A Delsarte–Yudin test of the harmonic frame {0, 1, 2, 4} modulo 7 as a ground state of 1/r on ℂP³

N = 7 pure states of a system with 4 levels act as classical particles. Unit vectors x and y have the distance r = √(1 − |⟨x,y⟩|²). The energy E sums 1/r over all 21 pairs, and E₀ is its minimum. The candidate is the states with amplitudes ω^(ja)/√4, where ω = exp(2πi/7), a runs over 0, 1, 2, 4, and j = 0, …, 6.

Bounds are rounded outwards (lower ones down, upper ones up).

Among the a, the differences 1, 2, …, 3 modulo 7 occur 2, 2, 2 times. So |Σ ω^(ja)|² = 2, 2, 2 for j = 1, …, 3, and dividing by 16 gives the squared overlaps.

With t = |⟨x,y⟩|², a pair has f(t) = 1/(1 − t)^(1/2). The zonal polynomials of ℂP³ are P₁ = (4t − 1)/3, P₂ = (15t² − 10t + 1)/6, P₃ = (56t³ − 63t² + 18t − 1)/10, … Decimals are calculated from unrounded values, and then rounded.
t | partners n | f | P₁ | P₂ | P₃
1/8 | 6 | 1.06904497 | −1/6 | −1/384 | 3/80
So E/N = ½ Σ n f = 3.2071349. The candidate's structure factors S_k = 1 + Σ n P_k are S₁ = 0, S₂ = 63/64, S₃ = 49/40, so it's a 1-design. Any configuration's S_k are sums of squares, and for h = Σ c_k P_k,
2E/N = 7c₀ − h(1) + Σ n (f − h) + Σ_(k≥1) c_k S_k.
A bound needs h ≤ f and c₁, c₂, … ≥ 0.

Equality needs h to touch f at the candidate's value of t, tangentially. That takes degree 1, which the design's strength covers. At t = 1/8, f = 1.06904497 and f′ = 0.610882839, so the tangent is h = 1.14540532 + 0.458162129 P₁. The slack f − h = (t − 1/8)² f⁽²⁾(ξ)/2 is nonnegative, like every derivative of f.

Hence E₀/N ≥ (7c₀ − h(1))/2 ≈ (7 × 1.14540532 − 1.60356745)/2. Both slack sums vanish exactly on the candidate, so it is a ground state, and 3.207134 ≤ E₀/N ≤ 3.207135. Newton's products have no negative coefficient on P₁, P₂, …, so the proof works for every f with nonnegative derivatives: the candidate is universally optimal in Cohn and Kumar's sense.